From density inequalities to an energy bound: Es⁶⁴⁺

Es⁶⁴⁺ (bromine-like einsteinium) has 35 electrons and a fixed nucleus, with H = Σᵢ(−½∇ᵢ² − 99/rᵢ) + W (continuum, nonrelativistic, atomic units), where W sums 1/rᵢⱼ over 595 pairs. A state with density ρ has kinetic energy T ≥ K∫ρ^(5/3) with K = 2.235 (Lieb–Thirring, with Frank, Hundertmark, Jex and Nam's constant), and ⟨W⟩ ≥ D(ρ) − C∫ρ^(4/3) with C = 1.68 (Lieb–Oxford), where D is the Hartree energy. Use them to bound Es⁶⁴⁺'s lowest energy E.

Bounds are rounded outwards (lower ones down, upper ones up). Gaps and percentages come from the printed numbers.

The Hartree–Fock determinant [Ar] 3d¹⁰ 4s² 4p⁵ ²P° gives E ≤ −27060. It has T = 27061 against K∫ρ^(5/3) = 20015, and a repulsion 330 below its Hartree energy against the allowance C∫ρ^(4/3) = 715 (ρ spherically averaged). So Lieb–Thirring gives away 7046, or 26% of T, and Lieb–Oxford 385.

Without W, Lieb–Thirring gives E ≥ −1.471 × 99² × 35^(1/3) ≥ −47160, where the exact shells give −99²(2/2 + 8/8 + 18/18 + 7/32) ≥ −31547. To keep W, use D(ρ) ≥ ∫Vρ − D(σ), which drops D(ρ − σ) ≥ 0. Here σ is a sum of Gaussians of charges q and radii a, with the potential V = Σq erf(r/a)/r. Then E ≥ 35μ − D(σ) + ∫min[Kρ^(5/3) − Cρ^(4/3) − (99/r − V + μ)ρ], minimized over ρ at each point. With (q, a) = (0.39, 0.0029), (2.5, 0.014), (8.2, 0.042), (23.8, 0.11) and μ = −230, E ≥ −41593. That is still 10046 below the bare shells.

Instead, apply Lieb–Thirring only to a share ε of T, just to tame the concave term, and keep the rest exact. As f(ρ) = εKρ^(5/3) − Cρ^(4/3) ≥ −C²ρ/(4εK), that costs about εT + 35C²/(4εK) = 27061ε + 11.0/ε, which suggests ε ≈ 0.020. The full bound is best at ε = 0.02, which leaves 35 electrons in h = −0.49∇² − 99/r + V − C²/(0.08K), a shift of about 15.8. Then (q, a) = (1.2, 0.0087), (5.3, 0.034), (17.3, 0.099), (11.2, 0.22) gives D(σ) ≤ 4533.8 (the unrounded sum of self-energies near 66.0, 330, 1206, 227 and cross terms near 204, 236, 68.9, 988, 301, 906) and, per electron, the lower bounds 1s² −4511.3, 2s² −918.3, 2p⁶ −894.7, 3s² −344.5, 3p⁶ −333.5, 3d¹⁰ −313.6, 4s² −181.4, 4p⁵ −176.4, so E ≥ −23298.2 − 4533.8 ≥ −27832.

A better line under f is a tangent to its convex envelope g, taken at the local value of σ: f(ρ) ≥ g(σ) + g′(σ)(ρ − σ). For ε = 0.027, g = f above ρ = (C/(2εK))³ = 2697, where the determinant has about 9.6 electrons. Now h = −0.4865∇² − 99/r + V + g′(σ), with (q, a) = (0.14, 0.0043), (1.2, 0.01), (5.3, 0.035), (17.9, 0.1), (10.6, 0.23). The tables give its terms at a few radii (adding V's parts as rounded), and then its filled levels beside the unscreened ones.

r | σ | V | g′(σ)
0.01 | 104000 | 14 + 101 + 166 + 201 + 52 = 534 | 117
0.02 | 23200 | 7 + 60 + 154 + 199 + 52 = 472 | 17.9
0.05 | 5540 | 3 + 24 + 101 + 186 + 51 = 365 | −8.15
0.1 | 1320 | 1 + 12 + 53 + 151 + 49 = 266 | −11.7
0.2 | 132 | 0.7 + 6.0 + 26.5 + 89.1 + 41.4 = 163.7 | −11.7
0.5 | 1.39 | 0.3 + 2.4 + 10.6 + 35.8 + 21.2 = 70.3 | −11.7

subshell | electrons | −99²/(1.946n²) | determinant's orbital energy | level ≥
1s | 2 | −5036 | −4470 | −4427.7
2s | 2 | −1259 | −911 | −908.8
2p | 6 | −1259 | −887 | −888.3
3s | 2 | −560 | −335 | −340.0
3p | 6 | −560 | −324 | −329.9
3d | 10 | −560 | −304 | −311.2
4s | 2 | −315 | −168 | −177.5
4p | 5 | −315 | −163 | −172.8

With D(σ) ≤ 4566.5 (the unrounded sum of self-energies near 1.82, 57.4, 320, 1278, 195 and cross terms near 17.4, 23.7, 28.3, 7.28, 197, 241, 62.3, 1010, 272, 854) and ∫[σg′(σ) − g(σ)] ≤ 166.3, E ≥ −22993.2 − 4566.5 − 166.3 ≥ −27726. Other shares, with σ refitted, give:

ε | constant shift: E ≥ | tangent: E ≥ | gain
0.007 | −28500 | −28498 | 2
0.01 | −28108 | −28099 | 9
0.05 | −28361 | −27831 | 530
0.1 | −29813 | −28194 | 1619

Evaluating each step in the determinant splits the gap (uncertified):

step | constant, ε = 0.02 | tangent, ε = 0.027
Lieb–Oxford | 385.0 | 385.0
Lieb–Thirring on εT | 140.9 | 190.2
replacing f by a line | 237.4 | 83.7
D(ρ − σ) | 0.4 | 0.5
the rest (orbital relaxation, mesh and rounding) | 8.3 | 6.6

The pointwise, constant and tangent bounds miss the determinant by 54%, 2.9% and 2.5% of its energy. In the last, Lieb–Oxford causes 58% of the gap. The bound −27726 closes 85% of the bare shells' gap. Onsager's smearing, which needs no share of T, gives the best bound, E ≥ −27371. The pointwise, constant and tangent bounds took 0.5, 0.9 and 6 seconds, but the constant one started from the σ of Onsager's bound, which took 4.